Lowest level of a polyomino of 16 squares with free, repulsive and attractive walls

· · A · ·
B C D E ·
F G H I J
K L M N O
· P · · ·

In the union of these 16 unit squares, a particle has the energy ∫|∇ψ|² + ∮αψ², so that ∂ψ/∂n + αψ = 0 on the boundary. Here α = −2 along the left of BFK and the bottom of K; α = 0.5 along the right of P and the left of A; and α = 0 (free, or Neumann) on every other wall. Bound the lowest eigenvalue λ, in the continuum, and decide its sign. How does λ respond to a change of one wall?

Bounds are rounded outwards (lower ones down, upper ones up). Gaps come from the printed numbers.

A constant ψ gives λ ≤ (0.5×2 − 2×4)/16 = −7/16. Along a straight run of squares, the energy per unit probability is at least the lowest level of an interval with the same length and end coefficients.

direction | runs | length | α at the ends | level ≥
along x | A, P | 1 | 0, 0.5 | 0.426
along x | BCDE | 4 | −2, 0 | −4.001
along x | FGHIJ, KLMNO | 5 | −2, 0 | −4.001
along y | ADHM, CGLP | 4 | 0, 0 | 0
along y | BFK | 3 | −2, 0 | −4.001
along y | EIN | 3 | 0, 0 | 0
along y | JO | 2 | 0, 0 | 0

No square's two runs are cheaper than B's, so slicing gives λ ≥ −8.002.

From above, try a piecewise bilinear ψ with these corner values:

 ·  ·  0  0  ·  ·
 0  0  0  0  0  ·
 0  0  0  0  0  0
 2  0  0  0  0  0
18  1  0  0  0  0
 ·  0  0  ·  ·  ·

Summed over A to P, ∫|∇ψ|² = (0 + 0 + 0 + 0 + 0 + 16 + 0 + 0 + 0 + 0 + 1200 + 4 + 0 + 0 + 0 + 4)/6 = 204 and ∫ψ² = (0 + 0 + 0 + 0 + 0 + 16 + 0 + 0 + 0 + 0 + 1536 + 4 + 0 + 0 + 0 + 4)/36 = 130/3. The integral of ψ² is 237 where α = −2 and 0 where α = 0.5. So λ ≤ −81/13 ≤ −6.230.

Hersch's method gives each shared edge its own number p, and adds p∫ψ² over that edge to the energy on one side and −p∫ψ² on the other, which changes nothing in total. Each square then separates into intervals with these Robin coefficients at their ends (α at walls), and λ is at least the lowest square's level. The table gives each interval's two coefficients and its ground state, with rounded constants and coordinates measured within the square, and adds up the exact levels, each rounded down.

square | x ends: ground state | y ends: ground state | level ≥
A | (0.5, 0): cos(0.653(1−x)) | (−2.8, 0): cosh(2.82(1−y)) | 0.426 − 7.953 = −7.527
B | (−2, 2): exp(−2x) | (−1.9, 0): cosh(1.97(1−y)) | −4.000 − 3.900 = −7.900
C | (−2, 0.9): cosh(2.03(1−x) + 0.48) | (−1.8, 0): cosh(1.88(1−y)) | −4.109 − 3.554 = −7.663
D | (−0.9, 2.7): sinh(0.631(1−x) + 0.24) | (−2.7, 2.8): sinh(2.70(1−y) + 2.0) | −0.398 − 7.288 = −7.686
E | (−2.7, 0): cosh(2.72(1−x)) | (−0.4, 0): cosh(0.678(1−y)) | −7.417 − 0.460 = −7.877
F | (−2, 1.3): cosh(2.02(1−x) + 0.77) | (−1.9, 1.9): exp(−1.9y) | −4.062 − 3.610 = −7.672
G | (−1.3, 3.1): sinh(1.20(1−x) + 0.41) | (−2.5, 1.8): cosh(2.51(1−y) + 0.90) | −1.440 − 6.278 = −7.718
H | (−3.1, 2.8): cosh(3.10(1−x) + 1.5) | (0.3, 2.7): sin(1.33(1−y) + 0.46) | −9.614 + 1.777 = −7.837
I | (−2.8, 2.7): cosh(2.80(1−x) + 2.0) | (−0.3, 0.4): sinh(0.139(1−y) + 0.36) | −7.843 − 0.020 = −7.863
J | (−2.7, 0): cosh(2.72(1−x)) | (−0.3, 0): cosh(0.577(1−y)) | −7.417 − 0.333 = −7.750
K | (−2, 3.3): sinh(1.98(1−x) + 0.69) | (−2, 1.9): cosh(2.00(1−y) + 1.8) | −3.925 − 4.008 = −7.933
L | (−3.3, 2.7): cosh(3.30(1−x) + 1.2) | (2.8, 2.5): cos(1.90y − 0.98) | −10.896 + 3.598 = −7.298
M | (−2.7, 2.8): sinh(2.70(1−x) + 2.0) | (0, −0.3): cosh(0.577y) | −7.288 − 0.333 = −7.621
N | (−2.8, 2.8): exp(−2.8x) | (0, 0.3): cos(0.522y) | −7.840 + 0.272 = −7.568
O | (−2.8, 0): cosh(2.82(1−x)) | (0, 0.3): cos(0.522y) | −7.953 + 0.272 = −7.681
P | (0, 0.5): cos(0.653x) | (0, −2.8): cosh(2.82y) | 0.426 − 7.953 = −7.527

Hence λ ≥ −7.933, set by K. Subdividing tightens this. Each row below uses the optimal p on its grid for the lower bound, and Rayleigh–Ritz with piecewise biquadratic functions for the upper one. The best trial state's kinetic energy is 8.36. Graded parts grow as 1:3:5:… from both ends.

parts per side | numbers p | functions | lower | upper | gap/kinetic energy | time
1 | 22 | 85 | −7.923 | −7.735 | 2.2% | 10 ms
2 equal | 108 | 297 | −7.909 | −7.867 | 0.50% | 20 ms
4 graded | 472 | 1105 | −7.8935 | −7.8834 | 0.12% | 60 ms
8 graded | 1968 | 4257 | −7.8890 | −7.8866 | 0.029% | 0.3 s
16 graded | 8032 | 16705 | −7.88757 | −7.88700 | 0.0068% | 1.0 s

The attraction pulls λ below zero, which the constant trial state is the first to prove.

With a single wall changed, the same two methods give these enclosures of λ, for seven of the 14 walls.

wall | α | lower | upper
left of BFK | −2 → 0 | −2.580 | −2.574
bottom of K | −2 → 0 | −3.991 | −3.990
right of P | 0.5 → 0 | −7.888 | −7.886
left of A | 0.5 → 0 | −7.888 | −7.886
bottom of P | 0 → ∞ | −7.888 | −7.886
right of E | 0 → ∞ | −7.888 | −7.886
top of J | 0 → ∞ | −7.888 | −7.886